Spectral gap of a quantum graph with ten vertices and eleven wires

The wires are AB, AE, AH, BC, CI, DG, EJ of length 1; BD, BE, DF of length 2; CD of length 4. The Hamiltonian is −d²/dx², with ψ continuous and outgoing slopes that add up to zero at each vertex, so λ₁ = 0. Bound the gap λ₂. Does deleting a wire raise it or lower it?

Bounds are rounded outwards (lower ones down, upper ones up). Percentages and ratios come from the printed bounds.

Cutting AH, CI, DF, DG or EJ disconnects the graph, so rearrangement compares it only with an interval of the same length 17 (Nicaise): λ₂ ≥ π²/289 ≥ 0.0341.

From above, take ψ linear on each wire, with A = −7, B = −3, C = −1, D = 7, E = −8, F = 11, G = 8, H = −8, I = −1, J = −9.

wire | ℓ | ∫ψ′² | ∫ψ | ∫ψ²
AB | 1 | 16 | −5 | 79/3
AE | 1 | 1 | −15/2 | 169/3
AH | 1 | 1 | −15/2 | 169/3
BC | 1 | 4 | −2 | 13/3
BD | 2 | 50 | 4 | 74/3
BE | 2 | 25/2 | −11 | 194/3
CD | 4 | 16 | 12 | 172/3
CI | 1 | 0 | −1 | 1
DF | 2 | 8 | 18 | 494/3
DG | 1 | 1 | 15/2 | 169/3
EJ | 1 | 1 | −17/2 | 217/3
all | 17 | 221/2 | −1 | 1753/3

With its mean removed, λ₂ ≤ (221/2)/(1753/3 − (−1)²/17) = 11271/59596 ≤ 0.1892.

On all such functions, ∫ψ′² − 0.18∫ψ² has the diagonal (2.82, 2.64, 1.89, 1.71, 2.26, 0.38, 0.94, 0.94, 0.94, 0.94) and the off-diagonals −1.03 for ℓ = 1, −0.56 for ℓ = 2 and −0.37 for ℓ = 4. Of its pivots 2.82, 2.26, 1.42, 1.30, 1.23, 0.112, −2.15, 0.385, 0.505, 0.058, one is negative, so these functions' gap exceeds 0.18. The rest of a general ψ vanishes at the vertices, adds its energy without a cross term, and costs at least π²/16. By Cauchy–Schwarz, 1/λ₂ ≤ 1/0.18 + 16/π², so λ₂ ≥ 0.1393. Dividing the wires into equal elements, the same two arguments give:

length | nodes | lower | upper | width/upper | time
1 | 16 | 0.1775 | 0.1808 | 1.8% | 1 ms
1/2 | 33 | 0.17798 | 0.17879 | 0.45% | 1 ms
1/4 | 67 | 0.17809 | 0.17830 | 0.12% | 3 ms
1/8 | 135 | 0.178117 | 0.178169 | 0.029% | 10 ms

On a wire of length ℓ, a solution of energy k² is fixed by its end values, which allows an exact count. The number of levels below k² is Σ⌊kℓ/π⌋ plus the number of negative Gaussian pivots of the vertex matrix with diagonal Σ cot kℓ and off-diagonals −1/sin kℓ.

Here every kℓ is below π, so only the pivots count.

k | pivots, A to J | count
0.42205 | 6.68, 5.34, 3.22, 2.74, 2.78, 0.137, −14.1, 0.874, 1.14, 1.0×10⁻⁵ | 1
0.42206 | 6.68, 5.34, 3.22, 2.74, 2.78, 0.136, −14.1, 0.874, 1.14, −0.00015 | 2

The count alone gives 0.1781262 ≤ λ₂ ≤ 0.1781347, and its lower bound is 5.2 times the first one.

Deleting a wire removes both a connection and some length. The same count is repeated for each wire that lies on a loop.

deleted | trial ψ at its vertices | new λ₂ ≥ | new λ₂ ≤ | change of midpoint
BD | −3, 7 | 0.070073 | 0.070074 | −61%
CD | −1, 7 | 0.15765 | 0.15766 | −11%
BE | −3, −8 | 0.17031 | 0.17032 | −4.4%
AB | −7, −3 | 0.11757 | 0.11758 | −34%
BC | −3, −1 | 0.080224 | 0.080226 | −55%
AE | −7, −8 | 0.18493 | 0.18494 | +3.8%

Among these, the largest rise is 3.8%, for AE, and the largest fall is 61%, for BD.